Four estimates tested against bounds for hard-core bosons on a pentagonal bipyramid

The bonds ⟨ij⟩ are 1–2, 1–5, 1–6, 1–7, 2–3, 2–6, 2–7, 3–4, 3–6, 3–7, 4–5, 4–6, 4–7, 5–6, 5–7. N bosons, at most one to a site, have H = Σ [V nᵢnⱼ − t(bᵢ†bⱼ + bⱼ†bᵢ)]. On which side of the lowest eigenvalue E₀ do the usual estimates from three moments of a state φ fall?
  (a) N = 3; t = 1; V = 4; φ is built from a configuration of lowest energy
  (b) N = 3; t = 3; V = −1; φ is built from a configuration of lowest energy
  (c) N = 3; t = 3; V = −2 on 1–2, 1–5, 2–3, 3–4, 4–5 and −4 elsewhere; φ is built from a configuration of lowest energy

Bounds are rounded outwards (lower ones down, upper ones up), while estimates and Ritz values are rounded to the nearest. Percentages come from the rounded numbers as printed.

(a) No off-diagonal element is positive, so by Perron–Frobenius some ground state is nonnegative and has every symmetry. Up to the site permutations (1 2 3 4 5), (6 7) and (1 2)(3 5), the amplitudes (with their weights) are ψ₁ on 1110000 (5), ψ₂ on 1101000 (5), ψ₃ on 1100010 (10), ψ₄ on 1010010 (10), ψ₅ on 1000011 (5). The weight w counts the configurations that share an amplitude. H is symmetric for the squared norm Σ wψ², and ⟨H⟩ = Σ wψ(Hψ)/Σ wψ². On the amplitudes, H acts as
  (Hψ)₁ = 8ψ₁ − 2ψ₂ − 4ψ₃ − 2ψ₄
  (Hψ)₂ = −2ψ₁ + 2ψ₂ − 2ψ₃ − 4ψ₄
  (Hψ)₃ = −2ψ₁ − ψ₂ + 12ψ₃ − 2ψ₄ − 2ψ₅
  (Hψ)₄ = −ψ₁ − 2ψ₂ − 2ψ₃ + 6ψ₄ − 2ψ₅
  (Hψ)₅ = −4ψ₃ − 4ψ₄ + 6ψ₅

φ = (0, 1, 0, 0, 0) has Hφ = (−2, 2, −1, −2, 0) and H²φ = (−12, 18, −6, −12, 12). Its means of H, H² and H³ are 10/5, 90/5, 600/5, so its energy is η = 2, with variance σ² = 14 and third central moment κ = 28. In the span of φ and Hφ, the Ritz values are η + y ± √(y² + σ²) with y = κ/(2σ²), here 3 ± √(1 + 14) ≈ −0.873, 6.873, and φ's squared overlap with the lower state is p = [1 + y/√(y² + σ²)]/2 ≈ 0.629.

For any positive ψ, the lowest level is a weighted average of the entry-by-entry ratios Hψ/ψ, as the overlap of ψ with that nonnegative ground state shows. So the least ratio is a lower bound (Barta), while ⟨H⟩ is an upper bound. ψ = (27, 60, 17, 31, 26) gives Hψ = (−34, −92, −24, −47, −36), with ratios of about −1.26, −1.53, −1.41, −1.52, −1.38. The least gives E₀ ≥ −23/15 ≥ −1.5334, and ⟨H⟩ = (−4590 − 27600 − 4080 − 14570 − 4680)/(3645 + 18000 + 2890 + 9610 + 3380) ≤ −1.4795.

Hence −1.5334 ≤ E₀ ≤ −1.4795, a gap of 0.98% of the trial energy's depth below the best unsymmetrized configuration (at 4). Numerically (uncertified) E₀ ≈ −1.4804, so the lower bound has 98% of the slack.

Set against that enclosure, the estimates from φ (with the Ritz values and p unrounded) are
  Weinstein, η − σ: −1.742, below E₀
  Temple, η − σ²/(β − η) with the upper Ritz value for β: −0.873, above E₀
  Davidson, which multiplies the lower Ritz value's gain on η by 2 − p: −1.939, below E₀
  connected moments, η − σ⁴/κ: −5.000, below E₀
Temple's formula has returned the lower Ritz value, an upper bound: it needs a β that is at most the second level.

(b) Now
  (Hψ)₁ = −2ψ₁ − 6ψ₂ − 12ψ₃ − 6ψ₄
  (Hψ)₂ = −6ψ₁ − 7ψ₂ − 6ψ₃ − 12ψ₄
  (Hψ)₃ = −6ψ₁ − 3ψ₂ − 3ψ₃ − 6ψ₄ − 6ψ₅
  (Hψ)₄ = −3ψ₁ − 6ψ₂ − 6ψ₃ − 8ψ₄ − 6ψ₅
  (Hψ)₅ = −12ψ₃ − 12ψ₄ − 8ψ₅

φ = (0, 0, 1, 0, 0) has Hφ = (−12, −6, −3, −6, −12) and H²φ = (132, 204, 207, 210, 204). Its means of H, H² and H³ are −30/10, 2070/10, −45090/10, so η = −3, with σ² = 198 and κ = −2700. The Ritz values are −108/11 ± √(5625/121 + 198) ≈ −25.454, 5.818, and p ≈ 0.282.

ψ = (38, 47, 37, 45, 49) gives Hψ = (−1072, −1319, −1044, −1272, −1376), with ratios of about −28.21, −28.06, −28.22, −28.27, −28.08. The least gives E₀ ≥ −424/15 ≥ −28.2667, and ⟨H⟩ = (−203680 − 309965 − 386280 − 572400 − 337120)/(7220 + 11045 + 13690 + 20250 + 12005) ≤ −28.1801.

Hence −28.2667 ≤ E₀ ≤ −28.1801, a gap of 0.34% of the trial energy's depth below the best unsymmetrized configuration (at −3). Numerically E₀ ≈ −28.1803, so the lower bound has over 99% of the slack.

Set against that enclosure, the estimates from φ (with the Ritz values and p unrounded) are
  Weinstein: −17.071, above E₀
  Temple: −25.454, above E₀
  Davidson: −41.577, below E₀
  connected moments: 11.520, above E₀
Weinstein's interval η ± σ always holds some level, but here not the lowest.

(c) Now
  (Hψ)₁ = −4ψ₁ − 6ψ₂ − 12ψ₃ − 6ψ₄
  (Hψ)₂ = −6ψ₁ − 8ψ₂ − 6ψ₃ − 12ψ₄
  (Hψ)₃ = −6ψ₁ − 3ψ₂ − 10ψ₃ − 6ψ₄ − 6ψ₅
  (Hψ)₄ = −3ψ₁ − 6ψ₂ − 6ψ₃ − 14ψ₄ − 6ψ₅
  (Hψ)₅ = −12ψ₃ − 12ψ₄ − 14ψ₅

φ = (0, 0, 1, 0, 0) has Hφ = (−12, −6, −10, −6, −12) and H²φ = (240, 252, 298, 288, 360). Its means of H, H² and H³ are −100/10, 2980/10, −90640/10, so η = −10, with σ² = 198 and κ = −2124. The Ritz values are −169/11 ± √(3481/121 + 198) ≈ −30.422, −0.305, and p ≈ 0.322.

ψ = (20, 23, 23, 27, 31) gives Hψ = (−656, −766, −767, −900, −1034), with ratios of about −32.8, −33.30, −33.35, −33.33, −33.35. The least gives E₀ ≥ −1034/31 ≥ −33.3549, and ⟨H⟩ = (−65600 − 88090 − 176410 − 243000 − 160270)/(2000 + 2645 + 5290 + 7290 + 4805) ≤ −33.2896.

Hence −33.3549 ≤ E₀ ≤ −33.2896, a gap of 0.28% of the trial energy's depth below the best unsymmetrized configuration (at −10). Numerically E₀ ≈ −33.2904, so the lower bound has 99% of the slack.

Set against that enclosure, the estimates from φ (with the Ritz values and p unrounded) are
  Weinstein: −24.071, above E₀
  Temple: −30.422, above E₀
  Davidson: −44.271, below E₀
  connected moments: 8.458, above E₀